Three Coulomb attractions of strengths 1, 6 and 6 between masses 1, 4 and ∞

In the 3D continuum (ħ = 1), three particles with masses 1, 4 and ∞ have
H = p₁²/2 + p₂²/8 − 1/r₁₂ − 6/r₁₃ − 6/r₂₃.
E is the bottom of the spectrum, with particle 3 fixed.

Final and intermediate bounds are rounded outwards (lower ones down, upper ones up), with their coefficients rounded in the safe direction and the minima after the result to the nearest. Gaps come from the printed bounds.

1. Pairs. If the momentum k is conjugate to a separation r, then ak² − g/r is a hydrogen atom, so at least −g²/(4a). A sum of such terms is at least the sum of their minima. If each particle splits its kinetic energy equally among its pairs, they get a = 5/16, 1/4, 1/16, and E ≥ −(1/(5/16) + 36/(1/4) + 36/(1/16))/4 = −180.8.

2. Better shares. Each of these momenta is conjugate to its pair's separation, and is squared using p₃ as a name for −p₁ − p₂:
k₁₂ = 0.9p₁ − p₂/10, k₁₂² = 0.9p₁² + p₂²/10 − 0.09p₃²
k₁₃ = p₁, k₁₃² = p₁²
k₂₃ = 0.95p₂ − p₃/20, k₂₃² = −0.0475p₁² + 0.95p₂² + p₃²/20
The kinetic energy is at least 0.0692k₁₂² + 0.443k₁₃² + 0.124k₂₃², term by term:
p₁²: 0.9·0.0692 + 0.443 − 0.0475·0.124 ≤ 1/2
p₂²: 0.1·0.0692 + 0.95·0.124 ≤ 1/8
p₃²: −0.09·0.0692 + 0.05·0.124 ≤ 0
So E ≥ −(1/0.0692 + 36/0.443 + 36/0.124)/4 ≥ −96.51.

3. Local energy. The positive ψ = exp(−0.8r₁₂ − 6r₁₃ − 24r₂₃) cancels every 1/r, and by Barta's inequality E is at least the least value of
Hψ/ψ = −0.4 − 18 − 72 − 4.8·cos θ₁ − 4.8·cos θ₂,
where θᵢ is the triangle's angle at i. The cosine terms are largest on a line with particle 3 in the middle, where they give 4.8 + 4.8 = 9.6. So E ≥ −100.

4. A trial state. Any state's mean energy bounds E from above. Put r₁₂ = x + y, r₁₃ = x + z, r₂₃ = y + z, with volume r₁₂r₁₃r₂₃ dx dy dz. For the weight exp(−αx − βy − γz), let Π = αβγ. In units of 1/Π³, the overlap (the integral of 1) is 2(α + β + γ)(αβ + αγ + βγ) − 4Π, and the integral of 1/r₁₂ is 2α²β² + (α + β + γ)Π. By parts, ψ = e^(−F) has ⟨p²⟩ = ⟨∇²F⟩/2. Take ψ = exp(−r₁₃ − 7r₂₃/2).
ψ² has (α, β, γ) = (2, 7, 9), Π = 126 and overlap 2·18·95 − 4·126 = 2916. 1/r₁₂ gives 2·14² + 2268 = 2660, 1/r₁₃ gives 2·18² + 2268 = 2916 and 1/r₂₃ gives 2·63² + 2268 = 10206.
Then p₁² gives 2916 and p₂² gives (7/2)·10206 = 35721. The kinetic energy is (1/2)·2916 + (1/8)·35721 = 47385/8 and the net attraction is 2660 + 6·2916 + 6·10206 = 81392.
Multiplying the exponents by λ gives ⟨H⟩ ≤ 2.0313λ² − 27.912λ. At λ ≈ 6.870, E ≤ −27.912²/(4·2.0313) ≤ −95.88.

Result: −96.51 ≤ E ≤ −95.88. Relative to the trial state's total binding, 95.88, the gaps are 88.6% (equal shares), 0.66% (tuned shares) and 4.3% (local energy). A large basis gives −95.93 (uncertified), 0.58 above the lower bound and 0.05 below the upper.

In the trial state at λ = 6.870, ⟨p₁²⟩ ≈ 47.197, ⟨p₂²⟩ ≈ 578.16 and ⟨p₃²⟩ ≈ 625.36. The pair terms of step 2 then average:
12: 0.0692·44.011 − 6.2669 ≈ −3.22, against the minimum −3.61
13: 0.443·47.197 − 6·6.8700 ≈ −20.31, against the minimum −20.32
23: 0.124·578.28 − 6·24.045 ≈ −72.56, against the minimum −72.58

Second case. Three particles with masses 1, 4 and ∞ have
H = p₁²/2 + p₂²/8 − 2/r₁₂ − 1/r₁₃ − 3/r₂₃.

1. Pairs. If each particle splits its kinetic energy equally among its pairs, they get a = 5/16, 1/4, 1/16, and E ≥ −(4/(5/16) + 1/(1/4) + 9/(1/16))/4 = −40.2.

2. Better shares. Each of these momenta is conjugate to its pair's separation, and is squared using p₃ as a name for −p₁ − p₂:
k₁₂ = 0.95p₁ − p₂/20, k₁₂² = 0.95p₁² + p₂²/20 − 0.0475p₃²
k₁₃ = p₁, k₁₃² = p₁²
k₂₃ = 0.86p₂ − 0.14p₃, k₂₃² = −0.1204p₁² + 0.86p₂² + 0.14p₃²
The kinetic energy is at least 0.366k₁₂² + 0.167k₁₃² + 0.124k₂₃², term by term:
p₁²: 0.95·0.366 + 0.167 − 0.1204·0.124 ≤ 1/2
p₂²: 0.05·0.366 + 0.86·0.124 ≤ 1/8
p₃²: −0.0475·0.366 + 0.14·0.124 ≤ 0
So E ≥ −(4/0.366 + 1/0.167 + 9/0.124)/4 ≥ −22.38.

3. Local energy. The positive ψ = exp(−1.6r₁₂ − r₁₃ − 12r₂₃) cancels every 1/r, and by Barta's inequality E is at least the least value of
Hψ/ψ = −1.6 − 1/2 − 18 − 1.6·cos θ₁ − 4.8·cos θ₂,
where θᵢ is the triangle's angle at i. The cosine terms are largest on a line with particle 3 in the middle, where they give 4.8 + 1.6 = 6.4. So E ≥ −26.5.

4. A trial state. Take ψ = exp(−r₁₂/2 − r₁₃ − 13r₂₃/2).
ψ² has (α, β, γ) = (3, 14, 15), Π = 630 and overlap 2·32·297 − 4·630 = 16488. 1/r₁₂ gives 2·42² + 20160 = 23688, 1/r₁₃ gives 2·45² + 20160 = 24210 and 1/r₂₃ gives 2·210² + 20160 = 108360.
Then p₁² gives (1/2)·23688 + 24210 = 36054 and p₂² gives (1/2)·23688 + (13/2)·108360 = 716184. The kinetic energy is (1/2)·36054 + (1/8)·716184 = 107550 and the net attraction is 2·23688 + 24210 + 3·108360 = 396666.
Multiplying the exponents by λ gives ⟨H⟩ ≤ 6.5230λ² − 24.057λ. At λ ≈ 1.844, E ≤ −24.057²/(4·6.5230) ≤ −22.18.

Result: −22.38 ≤ E ≤ −22.18. Relative to the trial state's total binding, 22.18, the gaps are 81.2% (equal shares), 0.90% (tuned shares) and 19.5% (local energy). A large basis gives −22.23 (uncertified).

In the trial state at λ = 1.844, ⟨p₁²⟩ ≈ 7.4355, ⟨p₂²⟩ ≈ 147.70 and ⟨p₃²⟩ ≈ 150.25. The pair terms of step 2 then average:
12: 0.366·7.3119 − 2·2.6492 ≈ −2.62, against the minimum −2.73
13: 0.167·7.4355 − 2.7076 ≈ −1.47, against the minimum −1.50
23: 0.124·147.16 − 3·12.119 ≈ −18.11, against the minimum −18.15

Third case. Three particles with masses 1, 4 and ∞ have
H = p₁²/2 + p₂²/8 − 2/r₁₂ − 3/r₁₃ − 1/r₂₃.

1. Pairs. If each particle splits its kinetic energy equally among its pairs, they get a = 5/16, 1/4, 1/16, and E ≥ −(4/(5/16) + 9/(1/4) + 1/(1/16))/4 = −16.2.

2. Better shares. Each of these momenta is conjugate to its pair's separation, and is squared using p₃ as a name for −p₁ − p₂:
k₁₂ = 2p₁/3 − p₂/3, k₁₂² = 2p₁²/3 + p₂²/3 − 2p₃²/9
k₁₃ = 0.9p₁ − p₃/10, k₁₃² = 0.9p₁² − 0.09p₂² + p₃²/10
k₂₃ = 3p₂/4 − p₃/4, k₂₃² = −3p₁²/16 + 3p₂²/4 + p₃²/4
The kinetic energy is at least 0.271k₁₂² + 0.373k₁₃² + 0.0909k₂₃², term by term:
p₁²: (2/3)·0.271 + 0.9·0.373 − (3/16)·0.0909 ≤ 1/2
p₂²: (1/3)·0.271 − 0.09·0.373 + (3/4)·0.0909 ≤ 1/8
p₃²: −(2/9)·0.271 + 0.1·0.373 + (1/4)·0.0909 ≤ 0
So E ≥ −(4/0.271 + 9/0.373 + 1/0.0909)/4 ≥ −12.473.

3. Local energy. The positive ψ = exp(−1.6r₁₂ − 3r₁₃ − 4r₂₃) cancels every 1/r, and by Barta's inequality E is at least the least value of
Hψ/ψ = −1.6 − 9/2 − 2 − 4.8·cos θ₁ − 1.6·cos θ₂,
where θᵢ is the triangle's angle at i. The cosine terms are largest on a line with particle 3 in the middle, where they give 4.8 + 1.6 = 6.4. So E ≥ −14.5.

4. A trial state. Take ψ = exp(−r₁₂ − 5r₁₃/2 − 4r₂₃).
ψ² has (α, β, γ) = (7, 10, 13), Π = 910 and overlap 2·30·291 − 4·910 = 13820. 1/r₁₂ gives 2·70² + 27300 = 37100, 1/r₁₃ gives 2·91² + 27300 = 43862 and 1/r₂₃ gives 2·130² + 27300 = 61100.
Then p₁² gives 37100 + (5/2)·43862 = 146755 and p₂² gives 37100 + 4·61100 = 281500. The kinetic energy is (1/2)·146755 + (1/8)·281500 = 108565 and the net attraction is 2·37100 + 3·43862 + 61100 = 266886.
Multiplying the exponents by λ gives ⟨H⟩ ≤ 7.85565λ² − 19.3115λ. At λ ≈ 1.229, E ≤ −19.3115²/(4·7.85565) ≤ −11.868.

Result: −12.473 ≤ E ≤ −11.868. Relative to the trial state's total binding, 11.868, the gaps are 36.5% (equal shares), 5.1% (tuned shares) and 22.2% (local energy). A large basis gives −11.931 (uncertified).

In the trial state at λ = 1.229, ⟨p₁²⟩ ≈ 16.0394, ⟨p₂²⟩ ≈ 30.7662 and ⟨p₃²⟩ ≈ 38.6960. The pair terms of step 2 then average:
12: 0.271·12.3492 − 2·3.29927 ≈ −3.252, against the minimum −3.690
13: 0.373·15.5361 − 3·3.90061 ≈ −5.907, against the minimum −6.032
23: 0.0909·29.7413 − 5.43357 ≈ −2.730, against the minimum −2.750